Onsager's bound for 24 ions in a quartic trap

24 classical point ions move in three dimensions, each of charge q = 1. A pair at distance r has the energy qq′/r, and the trap gives each particle ρ⁴/4 − 4ρ²/2, where ρ is its distance from the centre. Enclose the lowest energy E₀.

Bounds are rounded outwards (lower ones down, upper ones up). Gaps come from the printed bounds.

Onsager's idea is to smear each charge over a ball of radius a. By Newton's theorem that can only lower the repulsions, and it adds the self-energy 3q²/(5a). The result is a charged fluid, whose energy is convex in its density, so it can't lie below the fluid's equilibrium.

Averaging over the ball takes ρ² to ρ² + (3/5)a² and ρ⁴ to ρ⁴ + 2a²ρ² + (3/7)a⁴. With a = 0.61 (the best in a scan by steps of 0.01), a ball in the well W = ρ⁴/4 − 4.3721ρ²/2 thus has the true trap energy minus 0.47322. In equilibrium Gauss's law puts the charge y = ρ²W′ = ρ⁵ − 4.3721ρ³ within ρ, so the fluid runs from ρ = 2.091 to R = 2.45023, where y = 24. Its energy ∫ (y/ρ + W) dy is the rise of 0.694444ρ⁹ − 7.02659ρ⁷ + 17.2037ρ⁵ between them, which is 14.02 with the unrounded edges and coefficients. Correcting 24 trap energies, and removing 24 self-energies of 0.98361, gives E₀ ≥ 1.77. These other radii do worse:
a | coefficient of ρ²/2 | inner edge | outer edge | self-energy | lower bound
0.31 | −4.0961 | 2.024 | 2.41 | 1.9355 | −12.5
0.41 | −4.1681 | 2.042 | 2.421 | 1.4634 | −3.4
0.51 | −4.2601 | 2.064 | 2.434 | 1.1765 | 0.6
0.71 | −4.5041 | 2.122 | 2.469 | 0.8451 | 0.9
0.81 | −4.6561 | 2.158 | 2.492 | 0.7407 | −1.4
1.01 | −5.0201 | 2.241 | 2.545 | 0.5941 | −9.3

The best of 300 numerical descents gives 1.77 ≤ E₀ ≤ 9.75. Its particles lie at these ρ:
fluid | crystal | 2a | median distance to the nearest particle
2.09–2.45 | 24 at 2.21 | 1.22 | 1.58

No two balls overlap in it, so the whole gap is the smeared crystal's energy above the fluid's. Relative to the correlation energy, 27.25, by which the crystal undercuts the 37.00 of a fluid in the true trap, the gap is 29%.